An exciton in a dielectric quantum well

Both carriers lie in the midplane of a slab of width L = 4, with 4 times its surroundings' permittivity, so v = 1/r + 2Σ 0.6ⁿ/√(r² + 16n²) over n ≥ 1. In excitonic units the relative motion in the continuum plane has H = −½∇² + V, with V = −v. Enclose E, the second level with angular momentum m = 1.

Bounds are rounded outwards (lower ones down, upper ones up), and coefficients so as to lower each tangent and raise the parabola. Gaps and percentages come from the printed numbers.

On radial functions, with measure r dr, H = −½(d²/dr² + (1/r)d/dr) + 0.5/r² + V. Near 0, v ≈ 1/r + 0.4581, and far out v ≈ 4/r − 240/r³. Since V ≥ −4/r, the Coulomb level with one node, n = 5/2, gives E ≥ −4²/(2·2.5²) = −32/25. V is convex in 1/r, so it lies above its tangent at r = 4.1, −0.2261 − 1.529/r. Hence E ≥ −0.2261 − 1.529²/(2·2.5²) ≥ −0.4132. V is concave in r², so it lies below the parabola −0.5486 + 0.002634r² that touches at r = 7.4. Its frequency is ω = √0.005268, so E ≤ −0.5486 + 4ω ≤ −0.2582.

Some values, each from the unrounded v:
r | r·v | V | tangent | parabola
0.2 | 1.09 | −5.46 | −7.87 | −0.548
0.6 | 1.27 | −2.12 | −2.77 | −0.548
1 | 1.45 | −1.45 | −1.76 | −0.546
3 | 2.17 | −0.724 | −0.736 | −0.525
4 | 2.43 | −0.608 | −0.608 | −0.506
6 | 2.81 | −0.468 | −0.481 | −0.454
9 | 3.15 | −0.351 | −0.396 | −0.335
10 | 3.24 | −0.324 | −0.379 | −0.285
30 | 3.81 | −0.127 | −0.277 | 1.82

Temple's E ≥ ⟨H⟩ − variance/(ρ − ⟨H⟩) needs a floor ρ under all but two levels of m = 1. The tangent at r = 6.4, with n = 7/2, gives −0.1395 − 1.973²/(2·3.5²) ≥ −0.2984. That is used as ρ.

Lehmann's and Ritz's bounds from r (1 + (α − 2/3)r)exp(−αr), with a geometric sequence of α chosen afresh in each row. The moments (uncertified) are Ritz's, and the variance is that of the mixture with the highest Temple bound. Gaps are relative to the binding at the best upper bound.
functions | first α | ratio | ⟨r⟩ | ⟨v⟩ | variance | lower | upper | gap/binding | seconds, given the α
2 | 0.63 | 1.2 | 5.51 | 0.608 | 0.0012 | −0.383 | −0.364 | 0.052 | 0.03
3 | 0.63 | 1.2 | 5.98 | 0.556 | 3.7e-6 | −0.366892 | −0.366843 | 1.3e-4 | 0.01
4 | 0.7 | 1.2 | 5.98 | 0.556 | 4.0e-6 | −0.366884 | −0.366841 | 1.2e-4 | 0.01
6 | 0.6 | 1.2 | 5.96 | 0.557 | 5.0e-8 | −0.36685620 | −0.36685555 | 1.8e-6 | 0.02
9 | 0.3 | 1.2 | 5.96 | 0.557 | 2.6e-10 | −0.3668556001 | −0.3668555961 | 1.1e-8 | 0.03

So −0.3668556001 ≤ E ≤ −0.3668555961. Half of the variance comes from r < 1.0 with two functions, and from r < 2.5 with 9. Relative to the binding energy, the earlier lower bounds fall short of the best upper one by 249% (Coulomb) and 13% (tangent).

Some low levels:
m, level | tangent | parabola | lower | upper
0, 1 | −2.462 | −0.947 | −2.45451 | −2.45450
1, 1 | −0.643 | −0.501 | −0.62083 | −0.62082
0, 2 | −0.643 | −0.348 | −0.60584 | −0.60583
2, 1 | −0.4132 | −0.348 | −0.39573 | −0.39572
1, 2 | −0.4132 | −0.2582 | −0.36686 | −0.36685
0, 3 | −0.4132 | −0.1985 | −0.35568 | −0.35567
So 2p lies at least 0.0149 below 2s, with which 1/r makes it degenerate. The first two s levels' upper bounds give binding energies in the ratio 4.1, against 9 for 1/r.